The first gap of a non-separable three-dimensional optical lattice, without searching the zone

An atom in the infinite continuum has H = −(∂x² + 0.75∂y² + ∂z²) + V, of period 2π in each coordinate, with

V = −1.5 C₁ − 1.5 C₂ − 2 C₃ + 0.2 C₄ − 0.2 C₅ + 0.2 C₆
C₁ = cos x
C₂ = cos y
C₃ = cos z
C₄ = cos x cos y
C₅ = cos 2x cos z
C₆ = cos 2y cos 2z

All quantities are dimensionless, and Eₙ(k) is the nth Bloch level. Bound Δ = min E₂(k) − max E₁(k).

Bounds are rounded outwards (lower ones down, upper ones up). Percentages and bounds on Δ come from the printed numbers.

First compare with separable potentials. For factors in [−1, 1], a product falls short of 1 by at most the sum of their shortfalls, and is at most the mean of their squares. Both bounds are exact at the origin:

−1 + cos x + cos y ≤ C₄ ≤ 1/2 + (1/4) cos 2x + (1/4) cos 2y
−1 + cos 2x + cos z ≤ C₅ ≤ 1/2 + (1/4) cos 4x + (1/4) cos 2z
−1 + cos 2y + cos 2z ≤ C₆ ≤ 1/2 + (1/4) cos 4y + (1/4) cos 4z
V ≥ V₋ = −0.5 − 1.3 cos x − 0.05 cos 4x − 1.3 cos y + 0.2 cos 2y − 2 cos z + 0.15 cos 2z
V ≤ V₊ = 0.4 − 1.5 cos x − 0.15 cos 2x − 1.5 cos y + 0.05 cos 2y + 0.05 cos 4y − 2.2 cos z + 0.05 cos 4z

Their bands are sums of one-dimensional bands, whose edges are periodic or antiperiodic levels. Leaving out the constants:

axis | V₋: band 1 starts above | V₋: band 2 starts above | V₊: band 1 ends below
x | −0.572 | 0.627 | −0.739
y | −0.604 | 0.386 | −0.782
z | −1.025 | 0.522 | −1.215

So E₁ ≤ 0.4 − 0.739 − 0.782 − 1.215 = −2.336 and, exciting along y, E₂ ≥ −0.5 − 0.572 + 0.386 − 1.025 = −1.711. That proves Δ ≥ 0.625.

Next put walls at x, y, z = ±π. Every Bloch state is allowed by free (Neumann) walls, and every state within hard (Dirichlet) walls obeys any Bloch condition. So at all k, E₂ is at least the second free level N₂, and E₁ at most the first hard level D₁. The box's states separate by parity. Term by term V ≥ −(1.5×1 + 1.5×1 + 2×1 + 0.2×1 + 0.2×1 + 0.2×1) = −5.6, and subdividing the cell proves V ≥ v = −4.81.

The factor cosⁿ(x/2) vanishes on the walls, and has ⟨−∂x²⟩ = n²/(8n − 4) and ⟨cos hx⟩ = n!²/[(n − h)!(n + h)!]. The product with n = 3, 3 and 3 has kinetic energy 9/20 + 27/80 + 9/20, and ⟨C₁⟩ = 3/4, ⟨C₂⟩ = 3/4, ⟨C₃⟩ = 3/4, ⟨C₄⟩ = 9/16, ⟨C₅⟩ = 9/40 and ⟨C₆⟩ = 9/100. So D₁ ≤ −2.427, which with the bound from V₋ gives Δ ≥ 0.716.

N₂ is the least of the second all-even free level and the other parities' lowest ones.

In large bases of sines and cosines, Ritz's method and a Schur complement, with V ≥ −4.81 on the omitted functions, give:

walls | first function | its energy | lowest level | second level
free | 1 | 0 | [−2.501, −2.500] | [−0.596, −0.595]
free | sin(z/2) | 1.25 | [−0.864, −0.863] | –
free | sin(y/2) | 0.9375 | [−1.39061, −1.39060] | –
free | sin(x/2) | 1 | [−1.181, −1.180] | –
free | sin(y/2) sin(z/2) | 2.1875 | [0.341, 0.342] | –
free | sin(x/2) sin(z/2) | 2.25 | [0.390, 0.391] | –
free | sin(x/2) sin(y/2) | 1.9875 | [0.016, 0.017] | –
free | sin(x/2) sin(y/2) sin(z/2) | 3.2375 | [1.679, 1.680] | –
hard | cos(x/2) cos(y/2) cos(z/2) | −1.7625 | [−2.47569, −2.47568] | –

So N₂ ≥ −1.39061, from the sin(y/2) level, D₁ ≤ −2.47568, and Δ ≥ 1.08507. Conversely, E₂ ≤ −1.39060 at k = (0, 1/2, 0) and E₁ ≥ −2.47569 at (1/2, 1/2, 1/2), so Δ ≤ 1.08509. Reflected in the walls, a box's states are Bloch states, and here the walls lose nothing within the precision. Smaller bases, with at least one function for each level, fall short of that upper bound on Δ as follows.

kinetic energy up to | free functions | N₂ ≥ | D₁ ≤ | Δ ≥ | relative shortfall | time
1 | 13 | −4.32 | −1.76 | −2.56 | 336% | 40 ms
2.5 | 36 | −3.07 | −1.96 | −1.11 | 202% | 0.1 s
5 | 88 | −1.64 | −2.44 | 0.80 | 26% | 47 ms
10 | 213 | −1.3923 | −2.4750 | 1.0827 | 0.22% | 59 ms
20 | 548 | −1.39061 | −2.47568 | 1.08507 | 0.0018% | 0.1 s

Moving one pair of walls to 0 and 2π gives N₂ ≥ −2.487 and D₁ ≤ −1.169 for x; N₂ ≥ −2.495 and D₁ ≤ −1.374 for y; N₂ ≥ −2.496 and D₁ ≤ −0.843 for z. Each of these fails to separate the bands.